Lowest level of a polyomino of 14 squares with repulsive, free and hard walls

· A B · · ·
· C · · · ·
D E F G H I
J K L M N ·

In the union of these 14 unit squares, a particle has the energy ∫|∇ψ|² + ∮αψ², so that ∂ψ/∂n + αψ = 0 on the boundary. Here α = ∞ (hard, ψ = 0) along the top of D and the right of C; α = 0 (free, or Neumann) along the top of AB and the bottom of I; and α = 1 on every other wall. Bound the lowest eigenvalue λ, in the continuum. Also bound s = ∫ψ² over the walls with α = 1, for the normalized ground state.

Bounds are rounded outwards (lower ones down, upper ones up). Gaps and the bounds on s come from the printed numbers.

Along a straight run of squares, the energy per unit probability is at least the lowest level of an interval with the same length and end coefficients.

direction | runs | length | α at the ends | level ≥
along x | AB | 2 | 1, 1 | 0.740
along x | C | 1 | 1, ∞ | 4.115
along x | DEFGHI | 6 | 1, 1 | 0.157
along x | JKLMN | 5 | 1, 1 | 0.208
along y | ACEK | 4 | 0, 1 | 0.099
along y | B, I | 1 | 0, 1 | 0.740
along y | DJ | 2 | 1, ∞ | 1.309
along y | FL, GM, HN | 2 | 1, 1 | 0.740

No square's two runs are cheaper than E's, so slicing gives λ ≥ 0.256.

From above, try a piecewise bilinear ψ with these corner values:

 ·  0  0  0  ·  ·  ·
 ·  0  0  0  ·  ·  ·
 0  0  0 11 12 10  5
 3  6 11 16 18 13  8
 2  5  8 11 12  7  ·

Summed over A to N, ∫|∇ψ|² = (0 + 0 + 0 + 144 + 496 + 804 + 196 + 204 + 204 + 60 + 124 + 196 + 196 + 366)/6 = 1495/3 and ∫ψ² = (0 + 0 + 0 + 252 + 892 + 3642 + 7408 + 6420 + 3018 + 606 + 2086 + 4858 + 7408 + 5808)/36 = 21199/18. The integral of ψ² is 2638/3 where α = 1. So λ ≤ 24798/21199 ≤ 1.170.

Hersch's method gives each shared edge its own number p, and adds p∫ψ² over that edge to the energy on one side and −p∫ψ² on the other, which changes nothing in total. Each square then separates into intervals with these Robin coefficients at their ends (α at walls), and λ is at least the lowest square's level. The table gives each interval's two coefficients and its ground state, with rounded constants and coordinates measured within the square, and adds up the exact levels, each rounded down.

square | x ends: ground state | y ends: ground state | level ≥
A | (1, 0.35): cos(1.07x − 0.75) | (−0.14, 0): cosh(0.383(1−y)) | 1.142 − 0.147 = 0.995
B | (−0.35, 1): sin(0.496(1−x) + 0.46) | (1, 0): cos(0.860(1−y)) | 0.245 + 0.740 = 0.985
C | (1, ∞): sin(2.03(1−x)) | (−1.68, 0.14): cosh(1.77(1−y) + 0.079) | 4.115 − 3.119 = 0.996
D | (1, −0.93): sinh(0.917x + 1.6) | (−0.3, ∞): sin(1.35(1−y)) | −0.842 + 1.829 = 0.987
E | (0.93, −0.4): sin(0.366x + 0.38) | (−0.13, 1.68): sin(0.927(1−y) + 0.50) | 0.134 + 0.859 = 0.993
F | (0.4, −0.06): cos(0.532x − 0.64) | (−0.03, 1): cos(0.838y + 0.036) | 0.283 + 0.701 = 0.984
G | (0.06, 0.2): cos(0.500x − 0.12) | (0, 1): cos(0.860y) | 0.249 + 0.740 = 0.989
H | (−0.2, 0.35): cos(0.276x + 0.63) | (0.14, 1): cos(0.954y − 0.15) | 0.076 + 0.910 = 0.986
I | (−0.35, 1): sin(0.496(1−x) + 0.46) | (0, 1): cos(0.860y) | 0.245 + 0.740 = 0.985
J | (1, −0.55): sinh(0.295x + 0.30) | (1, 0.3): cos(1.04y − 0.76) | −0.088 + 1.089 = 1.001
K | (0.55, −0.29): sin(0.304x + 0.50) | (1, 0.13): cos(0.948y − 0.81) | 0.092 + 0.899 = 0.991
L | (0.29, −0.05): cos(0.457x − 0.57) | (1, 0.03): cos(0.882y − 0.85) | 0.208 + 0.777 = 0.985
M | (0.05, 0.22): cos(0.507x − 0.098) | (1, 0): cos(0.860(1−y)) | 0.257 + 0.740 = 0.997
N | (−0.22, 1): sin(0.665(1−x) + 0.59) | (1, −0.14): cos(0.745y − 0.93) | 0.441 + 0.554 = 0.995

Hence λ ≥ 0.984, set by F. Subdividing tightens this. Each row below uses the optimal p on its grid for the lower bound, and Rayleigh–Ritz with piecewise biquadratic functions for the upper one. Graded parts grow as 1:3:5:… from both ends.

parts per side | numbers p | functions | lower | upper | gap/upper | time
1 | 17 | 73 | 0.990 | 1.060 | 6.6% | 9 ms
2 equal | 90 | 259 | 1.003 | 1.050 | 4.5% | 20 ms
4 graded | 404 | 967 | 1.019 | 1.041 | 2.1% | 0.1 s
8 graded | 1704 | 3727 | 1.0271 | 1.0363 | 0.89% | 0.2 s
16 graded | 6992 | 14623 | 1.0309 | 1.0348 | 0.38% | 0.9 s

If α = 1 is changed to β, the old ground state shows that the new level is at most 1.0348 + (β − 1)s.

β | lower | upper | hence
0.5 | 0.6656 | 0.6698 | s ≤ 0.739
0.9 | 0.9673 | 0.9727 | s ≤ 0.675
1.1 | 1.0880 | 1.0938 | s ≥ 0.532
1.5 | 1.2868 | 1.2932 | s ≥ 0.504

The best biquadratic trial state has s = 0.605, with 44.5% along the bottom of JKLMN, 39.4% along the top of FGHI, 9.3% along the right of N, 4.4% along the right of I and 2.4% along the other four.